Barta bounds for the even (1,1) level of charges 2 and 1 in a plane at R = 6

An electron in ℝ² has H = −½Δ − 2/r_A − 1/r_B in atomic units, with A and B fixed 6 apart. With ξ = (r_A+r_B)/6 and η = (r_B−r_A)/6, the even (1,1) state is f(ξ)g(η), where f has one node and g has one node. We enclose its energy E without any integral.

Bounds are rounded outwards (lower ones down, upper ones up). Gaps come from the printed bounds.

For E = −(1/18)p², 2r_Ar_B(H−E) acts on fg as the sum of
X = −(ξ²−1)∂² − ξ∂ + p²(ξ²−1) − 18ξ and Y = −(1−η²)∂² + η∂ + p²(1−η²) − 6η.
X's second eigenvalue α and Y's second β grow with p and cancel at this level, so α + β ≥ 0 at some p proves E ≥ −(1/18)p². Barta's inequality, applied between the nodes, keeps them within the ranges of Xf/f and Yg/g for trial functions with the right numbers of nodes. These ratios have poles unless Xf and Yg vanish at the nodes.

From below, take p = 2.995, t = (ξ−1)/(ξ+1) in [0,1), and f = (ξ+1)^(2.506) e^(−2.995ξ)h(t). Then Xf/f has the term (5.99×3.006 − 18)ξ ≥ 0.00594, and the rest is −16.2639 − 5.0270t − [t(1−t)²h″ + (0.5 − 8.968t − 3.512t²)h′]/h. Put h = (t−0.0558)exp(∫v dt) with v = ℓ + (t−0.0558)(−0.012), where ℓ ≈ 0.1141 has the least degree that makes Xf vanish at 0.0558. That makes the rest
−7.3607 − 0.0136t + 0.0243t² − 0.0250t³ + 0.0030t⁴ − 0.0001t⁵,
which runs from −7.3607 at t = 0 to −7.3721 at 1. Adding the ξ term's 0.00594, α ≥ −7.367.
Put g = (η−0.908)exp(∫v dη) with v = ℓ + (η−0.908)(1.053 − 1.04η − 0.188η²), where ℓ ≈ 2.5864 has the least degree that makes Yg vanish at 0.908. Then Yg/g = 8.9700 − 6η − 8.9700η² − (1−η²)(4.6550 + 4.7736η + 0.5910η² − 4.0855η³ + 0.0047η⁴ + 0.3269η⁵ + 0.0353η⁶) + η(1.6302 + 1.9973η − 0.8693η² − 0.188η³) − (−3.5908 − 7.2527η − 2.482η² + 2.08η³ + 0.376η⁴), the last bracket coming from differentiating the factor (η−0.908). That is
7.9059 − 1.8907η − 0.4267η² + 5.9098η³ + 0.0223η⁴ − 4.4124η⁵ − 0.0307η⁶ + 0.3269η⁷ + 0.0353η⁸,
whose turning and end values are 7.5725 at η = −1, 7.4160 at −0.90, 8.2885 at −0.32, 7.4152 at 0.39, 7.7811 at 0.83 and 7.4398 at 1. So β ≥ 7.415, α + β ≥ 0.048, and E ≥ −(1/18)(2.995)² ≥ −0.4984. Here and below, coefficients are shown rounded, but each step and value uses the exact ones.

From above, take p = 2.95, and f = (ξ+1)^(2.55) e^(−2.95ξ)h(t). Then Xf/f has the term (5.9×3.05 − 18)ξ ≤ −0.005, and the rest is −16.32 − 5.2275t − [t(1−t)²h″ + (0.5 − 8.7t − 3.6t²)h′]/h. Put h = (t−0.0576)exp(∫v dt) with v = ℓ + (t−0.0576)(−0.015), where ℓ ≈ 0.1277 has the least degree that makes Xf vanish at 0.0576. That makes the rest
−7.7037 + 0.0229t + 0.0238t² − 0.0335t³ + 0.0043t⁴ − 0.0002t⁵,
whose turning and end values are −7.7037 at t = 0, −7.6854 at 0.86 and −7.6864 at 1. Adding the ξ term's −0.005, α ≤ −7.690.
Put g = (η−0.909)exp(∫v dη) with v = ℓ + (η−0.909)(0.638 − 0.827η + 0.505η²), where ℓ ≈ 2.6163 has the least degree that makes Yg vanish at 0.909. Then Yg/g = 8.7025 − 6η − 8.7025η² − (1−η²)(5.5365 + 3.0879η − 1.7913η² − 1.5178η³ + 3.0576η⁴ − 1.2989η⁵ + 0.2550η⁶) + η(2.0364 + 1.3897η − 1.2860η² + 0.505η³) − (−4.4804 − 6.8866η − 0.266η² + 1.654η³ − 1.01η⁴)
= 7.6464 − 0.1650η + 0.2810η² + 1.6657η³ − 3.3338η⁴ − 0.2189η⁵ + 2.8025η⁶ − 1.2989η⁷ + 0.2550η⁸,
whose turning and end values are 7.6683 at η = −1, 6.8539 at −0.82, 7.6724 at −0.19, 7.6319 at 0.16, 7.6622 at 0.52, 7.6011 at 0.90 and 7.6341 at 1. So β ≤ 7.673, α + β ≤ −0.017, and E ≤ −(1/18)(2.95)² ≤ −0.4834.

At p = 2.995, α's floor −7.367 becomes −20.64 with the node 0.0558 at 0.0458, −9.12 with the node 0.0558 at 0.0658 and −7.360 without the coefficient −0.012. At p = 2.995, β's floor 7.415 becomes 2.64 with the node 0.908 at 0.858, −6.50 with the node 0.908 at 0.958, 5.56 without the coefficient 1.053, 5.58 without the coefficient −1.04 and 7.26 without the coefficient −0.188. A floor can rise here because the certificate's numbers were rounded. Without (ξ+1)^(2.506), Xf/f would fall like −15.005ξ and give no bound.

Tuning p, the nodes and the polynomials in the two exponents, of the listed degrees in t and η, gives these bounds on E. It starts from a fit to the finite-difference results below. The slack is how far the floors lie under α and β at the true p.
degrees | lower | upper | gap/(−E) | slack under α, β | time
1, 1 | −0.634 | −0.472 | 33% | 0.003, 3 | 0.1 s
1, 2 | −0.521 | −0.472 | 10% | 0.003, 1 | 0.1 s
2, 3 | −0.498 | −0.480 | 3.7% | 0.0003, 0.2 | 0.2 s
2, 4 | −0.497 | −0.484 | 2.7% | 0.0003, 0.2 | 0.2 s
3, 5 | −0.4920 | −0.4876 | 0.90% | <10⁻⁶, 0.08 | 0.2 s
4, 7 | −0.4903 | −0.4886 | 0.35% | <10⁻⁶, 0.02 | 0.2 s
5, 9 | −0.48972 | −0.48938 | 0.069% | <10⁻⁶, 0.006 | 0.2 s

Finite differences, uncertified, give E ≈ −0.489549 and α = −β ≈ −7.561, with f vanishing at t ≈ 0.057 and g vanishing at η ≈ 0.909.